Boundary terms in a cluster bound for the Hubbard model on the tetramerized chain at n = 7/8

Spin-½ electrons move on an infinite one-dimensional lattice with sites A, B, C and D in each cell. Each cell's bonds, with the far end's cell offset in brackets, are of three types:
  α (in tetramers): A–B, C–D, with t = 1
  β (in tetramers): B–C, with t = 1
  γ (between tetramers): D–A(1), with t = 0.5
Each site has two bonds.

  H = −Σ_bonds t T_ij + Σ_sites U d_i,

with T_ij = Σ_σ (c†_iσ c_jσ + h.c.), n_i = n_i↑ + n_i↓ and d_i = n_i↑ n_i↓. Here U = 6. There are n = 7/8 electrons per site, or 7/2 per cell, and e is the ground-state energy per site.

Take the cluster A0 B0 C0 D0 A1, with sites numbered 1 to 5 in that order. Sites are named by position, so B1 is site B of cell 1. Which equalities between the means of equivalent operators raise its lower bound on e most, once the weights of H's own terms are optimized?

Bounds are rounded outwards (lower ones down, upper ones up). Gaps and percentages come from the printed numbers.

Averaging a ground state over the lattice's symmetries keeps its energy and gives equivalent terms equal means. The equivalent sites are A ~ D and B ~ C. So if a cluster operator h has the same total coefficient, for each type of term, as one cell of H − μ Σ n_i, then 4e − 3.5μ = ⟨h⟩, which is at least the lowest level λ of h over all sectors of particle number and Sᶻ. Each bound has its own best μ, and a cluster's means refer to a mixture of the lowest states of h with the right density. The cluster has the bonds α 12 34, β 23, γ 45. Equal weights give
  h = −(T_12 + T_23 + T_34) − 0.5 T_45 + 4(d_1 + d_4 + d_5) + 6(d_2 + d_3) − μ[(2/3)(n_1 + n_4 + n_5) + (n_2 + n_3)],
and e ≥ −0.57434 at μ ≈ 1.16. The largest sector has 100 states. Some of the means that should agree are (uncertified)
  d_1 0.049, d_4 0.057, d_5 0.012;
  T_12 1.160, T_34 1.082;
  n_1 0.905, n_4 0.871, n_5 0.904;
  n_2 0.879, n_3 0.834.
The optimized weights, at μ = 1.18, round to
  h = −0.65 T_12 − 1.35 T_34 − T_23 − 0.5 T_45 + 2.85 d_1 + 7.75 d_4 + 1.4 d_5 + 4.85 d_2 + 7.15 d_3 − 0.53 n_1 − 1.43 n_4 − 0.4 n_5 − n_2 − 1.36 n_3.
With 0, 1, 2, … electrons the lowest levels are about 0.00, −3.07, −5.00, −5.87, −6.336, −6.333, −5.28, −2.82, 1.07, 6.99, 14.56. The proved minimum gives e ≥ [−6.33592 + 1.18 × 3.5]/4 = −0.55148. A separate certificate, not shown, has less rounded coefficients, and its own minimum over all particle numbers gives −0.55121.

Upper bounds come from trial states. Uncorrelated sites, filled at random so as to minimize just the on-site terms, have energy 0. A Hartree–Fock state in a doubled cell (local spins up to 0.46, a net spin of 0.03 per site, densities that differ by up to 0.45 on equivalent sites) gives e ≤ −0.36758. Matrix-product states of bond dimension 16, 40 and 100 give e ≤ −0.51080, −0.51306 and −0.51349. A gap is the distance from a lower bound to −0.51349, relative to the energy 0.51349 gained over the uncorrelated sites.

If operators F and G are equivalent in the lattice, a multiple of F − G may be added to h, and the best one forces ⟨F⟩ = ⟨G⟩. We write S_i for the spin at i, X_ij = Σ_σ (c†_iσ c_jσ + h.c.) n_i,−σ, Y_ij = Σ_σ (c†_iσ c_jσ + h.c.)(n_i,−σ − n_j,−σ)² and S_ij = ½ c†_i σ c_j + h.c. (σ being the Pauli matrices). For the five types of operator whose means disagree most, among simple ones on up to three orbitals, imposing just the most violated relation gives
  X_54 − X_45, with mean 0.105: e ≥ −0.54702;
  X_23 − X_32, with mean 0.038: e ≥ −0.55009;
  X_34 − X_21, with mean 0.031: e ≥ −0.54995;
  S_2·S_34 − S_3·S_12, with mean 0.030: e ≥ −0.55064;
  n_2 T_13 − n_3 T_24, with mean 0.021: e ≥ −0.55112.
Each step below makes such trials and keeps the best, reoptimizing all coefficients. An arrow is a translation, and ~ another symmetry.
step | F | G | their sites | ⟨F⟩, ⟨G⟩ before | both after | lower bound | its rise as a share of the starting gap
1 | X_54 | X_45 | A1 D0 ~ D0 A1 | 0.325, 0.220 | 0.256 | −0.54702 | 11%
2 | X_12 | X_43 | A0 B0 ~ D0 C0 | 0.407, 0.375 | 0.388 | −0.54506 | 5.2%
3 | X_42 | X_13 | D0 B0 ~ A0 C0 | 0.068, 0.045 | 0.062 | −0.54457 | 1.3%
4 | Y_34 | Y_12 | C0 D0 ~ A0 B0 | 0.775, 0.767 | 0.773 | −0.54435 | 0.6%
5 | S_3·S_14 | S_2·S_14 | C0 A0 D0 ~ B0 A0 D0 | −0.058, −0.070 | −0.063 | −0.54430 | 0.1%
6 | n_4 S_1·S_2 | n_1 S_3·S_4 | D0 A0 B0 ~ A0 C0 D0 | −0.350, −0.355 | −0.354 | −0.54426 | 0.1%
7 | n_4 T_13 | n_1 T_24 | D0 A0 C0 ~ A0 B0 D0 | 0.245, 0.234 | 0.239 | −0.54422 | 0.1%
8 | n_1 T_34 | n_4 T_12 | A0 C0 D0 ~ D0 A0 B0 | 0.936, 0.930 | 0.934 | −0.54419 | 0.1%
9 | n_2 T_34 | n_3 T_12 | B0 C0 D0 ~ C0 A0 B0 | 0.898, 0.892 | 0.896 | −0.54417 | 0.1%

At step 2 the largest mismatch, 0.038 between X_23 and X_32, would have gained 0.00110, against 0.00196 for the one kept.

Optimizing the weights of H's terms imposes 7 relations and gives −0.55121. Whole families, with P_ij = c†_i↑ c†_i↓ c_j↓ c_j↑ + h.c. and R_kij = c†_k↑ c†_k↓ (c_i↓ c_j↑ + c_j↓ c_i↑) + h.c., add to that:
family | more relations | lower bound | share of that gap closed
+ X_ij | 7 | −0.54443 | 18%
+ n_i d_j | 7 | −0.54628 | 13%
+ S_k·S_ij | 6 | −0.54919 | 5.4%
+ d_k S_i·S_j | 6 | −0.54993 | 3.4%
+ n_k S_i·S_j | 6 | −0.55014 | 2.8%
+ Y_ij | 2 | −0.55041 | 2.1%
+ R_kij | 6 | −0.55051 | 1.9%
+ P_ij | 2 | −0.55052 | 1.8%
+ n_k T_ij | 6 | −0.55089 | 0.8%
+ S_i·S_j | 2 | −0.55100 | 0.6%
+ d_k T_ij | 6 | −0.55106 | 0.4%
+ T_ij | 1 | −0.55115 | 0.2%
+ d_i d_j | 2 | −0.55117 | 0.1%
+ the families on up to two orbitals together | 25 | −0.54400 | 19%
+ the families on up to three orbitals together | 63 | −0.54375 | 20%
The first eight families' largest mismatches at the optimized weights are X_54 0.325 against X_45 0.220; n_5 d_4 0.023 against n_4 d_5 0.010; S_2·S_34 −0.085 against S_3·S_12 −0.115; d_2 S_3·S_4 −0.010 against d_3 S_1·S_2 −0.015; n_1 S_2·S_3 −0.154 against n_4 S_2·S_3 −0.167; Y_34 0.784 against Y_12 0.765; R_213 0.172 against R_324 0.163; P_34 0.067 against P_12 0.062.
The families n_i n_j and n_k n_i n_j, with four relations in all, gain next to nothing alone and have no row. The last row took 1 s from a warm start, and the nine chosen relations reach 94% of its gain over their starting point.

The gap 0.03026 of the best bound splits among the terms of H by the difference of their uncertified means:
term | coefficient per site | mean in the bound | in the best trial state | part of the gap
d_i on A and D | 3 | 0.0379 | 0.0334 | −0.014
d_i on B and C | 3 | 0.0509 | 0.0478 | −0.009
T_ij on α bonds | −0.5 | 1.0481 | 0.9895 | 0.029
T_ij on β bonds | −0.25 | 0.7993 | 0.8011 | −0.0005
T_ij on γ bonds | −0.125 | 0.6905 | 0.4962 | 0.024

Result: −0.54375 ≤ e ≤ −0.51349, a gap of 5.9%. The lower bound comes from adding the families on up to three orbitals together, by a separate certificate that is not shown. The best mean-field energy found, −0.36758, is too high by 0.14591 to 0.17617.